Kerr modes with hopping on an infinite decorated chain of three sites per cell

The a are boson annihilation operators, with no limit on the numbers n = a†a. H is the sum of h over all shifts of the site numbers by multiples of 3. Enclose the ground-state energy per cell, e₀, for
  (a) h = −8a₁†a₁ − 8a₂†a₂ − 4a₃†a₃ + 3a₁†²a₁² + a₂†²a₂² + 3a₃†²a₃² − (12a₁ + 3a₂ + 12a₃ + 6a₃†a₁ + 3a₄†a₁ + 3a₃†a₂ + 6a₅†a₃ + h.c.)
  (b) h = −2a₁†a₁ − 2a₂†a₂ − 8a₃†a₃ + 3a₁†²a₁² + a₂†²a₂² + 2a₃†²a₃² − (4a₂ + 2a₃†a₁ + 6a₄†a₁ + 6a₃†a₂ + 6a₅†a₃ + h.c.)
  (c) h = 4a₁†a₁ + 6a₂†a₂ + 4a₃†a₃ + a₁†²a₁² + a₂†²a₂² + 2a₃†²a₃² − (3a₁ + 12a₂ + 6a₃†a₁ + 2a₄†a₁ + 6a₃†a₂ + 2a₅†a₃ + h.c.)
  (d) h = −2a₁†a₁ − 2a₂†a₂ + 2a₃†a₃ + a₁†²a₁² + a₂†²a₂² + 3a₃†²a₃² − (6a₃†a₁ + 3a₄†a₁ + 6a₃†a₂ + 3a₅†a₃ + h.c.)

Bounds are rounded outwards (lower ones down, upper ones up). Percentages come from the rounded numbers as printed.

(a) With |A|² = A†A, put each term that changes the n's into a square:
  6|a₁ − a₃|² = 6a₁†a₁ + 6a₃†a₃ − (6a₃†a₁ + h.c.)
  3|a₁ − a₄|² = 3a₁†a₁ + 3a₄†a₄ − (3a₄†a₁ + h.c.)
  (1/4)|3a₂ − 4a₃|² = (9/4)a₂†a₂ + 4a₃†a₃ − (3a₃†a₂ + h.c.)
  (1/2)|4a₃ − 3a₅|² = 8a₃†a₃ + (9/2)a₅†a₅ − (6a₅†a₃ + h.c.)
  6|−2 + a₁|² = 24 + 6a₁†a₁ − (12a₁ + h.c.)
  |−3 + a₂|² = 9 + a₂†a₂ − (3a₂ + h.c.)
  6|−2 + a₃|² = 24 + 6a₃†a₃ − (12a₃ + h.c.)
Since a†²a² = n(n − 1), what is left, up to shifts, is −57 and a function of each whole number n:
  3n₁(n₁ − 1) − 26n₁ ≥ −70, at n₁ = 5
  n₂(n₂ − 1) − (63/4)n₂ ≥ −70, at n₂ = 8
  3n₃(n₃ − 1) − 28n₃ ≥ −80, at n₃ = 5
The squares are nonnegative, so adding all this gives e₀ ≥ −277.

For an upper bound, take coherent states with α = (2, 3, 2) in every cell, which replace each a and a† by its α. Then ⟨h⟩ = −8·4 − 8·9 − 4·4 + 3·16 + 81 + 3·16 − 24·2 − 6·3 − 24·2 − 12·4 − 6·4 − 6·6 − 12·6 = −237.

Hence −277 ≤ e₀ ≤ −237, a gap of 17% of the trial energy's depth below the vacuum (at 0).

(b) Take
  (1/3)|3a₁ − 2a₃|² = 3a₁†a₁ + (4/3)a₃†a₃ − (2a₃†a₁ + h.c.)
  6|a₁ − a₄|² = 6a₁†a₁ + 6a₄†a₄ − (6a₄†a₁ + h.c.)
  6|a₂ − a₃|² = 6a₂†a₂ + 6a₃†a₃ − (6a₃†a₂ + h.c.)
  (3/10)|5a₃ − 4a₅|² = (15/2)a₃†a₃ + (24/5)a₅†a₅ − (6a₅†a₃ + h.c.)
  (4/3)|−3 + a₂|² = 12 + (4/3)a₂†a₂ − (4a₂ + h.c.)
What is left, up to shifts, is −12 and
  3n₁(n₁ − 1) − 17n₁ ≥ −33, at n₁ = 3
  n₂(n₂ − 1) − (212/15)n₂ ≥ −856/15, at n₂ = 8
  2n₃(n₃ − 1) − (137/6)n₃ ≥ −77, at n₃ = 6
So e₀ ≥ −2686/15 ≥ −179.0667.

For an upper bound, take coherent states with α = (1.6, 2.6, 2.4) in every cell. Then ⟨h⟩ = −2·2.56 − 2·6.76 − 8·5.76 + 3·6.5536 + 45.6976 + 2·33.1776 − 8·2.6 − 4·3.84 − 12·2.56 − 12·6.24 − 12·6.24 = −149.6464.

Hence −179.0667 ≤ e₀ ≤ −149.6464, a gap of 20% of the trial energy's depth below the vacuum (at 0).

(c) Take
  6|a₁ − a₃|² = 6a₁†a₁ + 6a₃†a₃ − (6a₃†a₁ + h.c.)
  2|a₁ − a₄|² = 2a₁†a₁ + 2a₄†a₄ − (2a₄†a₁ + h.c.)
  (3/10)|4a₂ − 5a₃|² = (24/5)a₂†a₂ + (15/2)a₃†a₃ − (6a₃†a₂ + h.c.)
  2|a₃ − a₅|² = 2a₃†a₃ + 2a₅†a₅ − (2a₅†a₃ + h.c.)
  (3/2)|−2 + a₁|² = 6 + (3/2)a₁†a₁ − (3a₁ + h.c.)
  6|−2 + a₂|² = 24 + 6a₂†a₂ − (12a₂ + h.c.)
What is left, up to shifts, is −30 and
  n₁(n₁ − 1) − (15/2)n₁ ≥ −18, at n₁ = 4
  n₂(n₂ − 1) − (34/5)n₂ ≥ −76/5, at n₂ = 4
  2n₃(n₃ − 1) − (23/2)n₃ ≥ −45/2, at n₃ = 3
So e₀ ≥ −857/10 = −85.7.

For an upper bound, take coherent states with α = (1.8, 2, 1.8) in every cell. Then ⟨h⟩ = 4·3.24 + 6·4 + 4·3.24 + 10.4976 + 16 + 2·10.4976 − 6·1.8 − 24·2 − 12·3.24 − 4·3.24 − 12·3.6 − 4·3.6 = −70.8272.

Hence −85.7 ≤ e₀ ≤ −70.8272, a gap of 21% of the trial energy's depth below the vacuum (at 0).

(d) Take
  |2a₁ − 3a₃|² = 4a₁†a₁ + 9a₃†a₃ − (6a₃†a₁ + h.c.)
  3|a₁ − a₄|² = 3a₁†a₁ + 3a₄†a₄ − (3a₄†a₁ + h.c.)
  (3/10)|4a₂ − 5a₃|² = (24/5)a₂†a₂ + (15/2)a₃†a₃ − (6a₃†a₂ + h.c.)
  (3/20)|5a₃ − 4a₅|² = (15/4)a₃†a₃ + (12/5)a₅†a₅ − (3a₅†a₃ + h.c.)
What is left, up to shifts, is
  n₁(n₁ − 1) − 12n₁ ≥ −42, at n₁ = 6
  n₂(n₂ − 1) − (46/5)n₂ ≥ −26, at n₂ = 5
  3n₃(n₃ − 1) − (73/4)n₃ ≥ −37, at n₃ = 4
So e₀ ≥ −105.

For an upper bound, take coherent states with α = (2.4, 2.2, 1.8) in every cell. Then ⟨h⟩ = −2·5.76 − 2·4.84 + 2·3.24 + 33.1776 + 23.4256 + 3·10.4976 − 12·4.32 − 6·5.76 − 12·3.96 − 6·3.96 = −84.304.

Hence −105 ≤ e₀ ≤ −84.304, a gap of 25% of the trial energy's depth below the vacuum (at 0).